Bottom of the lowest band, from local energies, in a hexagonal lattice with space group P6₃/mmc

A particle in the infinite continuum has H = −∇² + V, where

V = 0.8 C₁
C₁ = [sin x − sin y − sin(x − y)] sin z

The coordinates are the phases bᵢ·r of the cell's reciprocal basis, so ∇² = ∂x² + ∂x∂y + ∂y² + 0.5∂z², with energies in units of ħ²b₁²/2m. Reciprocal vectors G = (h, j, l) have integer entries, and |G|² = h² + hj + j² + 0.5l². Bound the least energy E₀, which is measured from V's mean.

Bounds are rounded outwards (lower ones down, upper ones up). Percentages come from the printed numbers.

Term by term V ≥ −(0.8×3) = −2.4, and subdividing the cell proves V ≥ v = −2.08. To improve on E₀ ≥ −2.08, write H = (∇ + ∇S)†·(∇ + ∇S) + ε, with S real and periodic. Here ε = V + ∇²S − |∇S|² is the local energy of exp(−S). The first term is nonnegative and annihilates exp(−S), so min ε ≤ E₀ ≤ max ε (Barta).

Build S from C₁. Each symmetrized wave C below has −∇²C = tC, so its coefficient in ∇Cᵢ·∇Cⱼ is that in CᵢCⱼ times (tᵢ + tⱼ − t)/2.

wave | t | size at most
C₁ | 1.5 | 3
C₂ = cos x + cos y + cos(x − y) | 1 | 3
C₃ = cos 2z | 2 | 1
C₄ = cos(2x − y) + cos(x − 2y) + cos(x + y) | 3 | 3
C₅ = [cos x + cos y + cos(x − y)] cos 2z | 3 | 3
C₆ = cos 2x + cos 2y + cos(2x − 2y) | 4 | 3
C₇ = [cos(2x − y) + cos(x − 2y) + cos(x + y)] cos 2z | 5 | 3
C₈ = [cos 2x + cos 2y + cos(2x − 2y)] cos 2z | 6 | 3

C₁² = 3/4 − (1/2) C₂ − (3/4) C₃ + (1/2) C₄ + (1/2) C₅ − (1/4) C₆ − (1/2) C₇ + (1/4) C₈, so |∇C₁|² = 9/8 − (1/2) C₂ − (3/8) C₃ + (1/8) C₆ + (1/2) C₇ − (3/8) C₈

For S = s₁C₁, ε has mean −1.125 s₁², and its terms include C₁ times 0.8 − 1.5 s₁.

The coefficient 8/15 would make ∇²S cancel V. Tuned for a term-by-term estimate, S = 0.37 C₁ gives
ε = −0.1540125 + 0.245 C₁ + 0.06845 C₂ + 0.0513375 C₃ − 0.0171125 C₆ − 0.06845 C₇ + 0.0513375 C₈.
The waves add up to at most 1.4024 in size, so E₀ ≥ −1.557.

Subdivision proves −0.725 ≤ ε ≤ 0.64 everywhere.

Since min ε is concave in S, it can be maximized numerically, and then proved by subdivision. The listed waves join S in order of their terms' sizes in the last ε above. The shortfall is measured from the upper end of −0.36653 ≤ E₀ ≤ −0.36652, which Ritz's method and a Schur complement give in 833 fully symmetric functions (the ground state is positive, so it has that symmetry).

waves in S | rounded coefficient of C₁ | E₀ ≥ | relative shortfall | time
C₁ | 0.38 | −0.725 | 98% | 33 ms
+ C₂, C₇ | 0.40 | −0.594 | 62% | 0.1 s
+ C₃, C₆, C₈ | 0.48 | −0.470 | 28% | 0.99 s
+ C₄, C₅ | 0.47 | −0.453 | 24% | 2.9 s
+ 8 more from the previous row's ε | 0.52 | −0.392 | 7.0% | 0.6 s
+ 16 more from the previous row's ε | 0.54 | −0.3738 | 2.0% | 1.0 s

Second-order perturbation theory gives −0.8²×(3/4)/1.5 ≈ −0.3200, which is provably too high, by about 13% of |E₀|.

Scale V by λ, and compare the first row's bound and relative shortfall with those of the Schur complement on the 3 functions of least t, which lowers λV among the rest to a floor proved afresh for each λ. Barta's bounds use the unrounded coefficients.

λ | E₀ at most | floor of λV | rounded coefficient in S | Barta | Schur
0.25 | −0.020276 | −0.52 | 0.13 | −0.0666 (228%) | −0.020345 (0.34%)
1 | −0.36652 | −2.08 | 0.38 | −0.725 (98%) | −0.540 (47%)
4 | −4.29 | −8.32 | 0.89 | −4.97 (16%) | −7.61 (77%)
16 | −24.90 | −33.3 | 1.9 | −25.78 (3.5%) | −37.8 (52%)

Barta's bound is the higher only at λ = 4 and 16.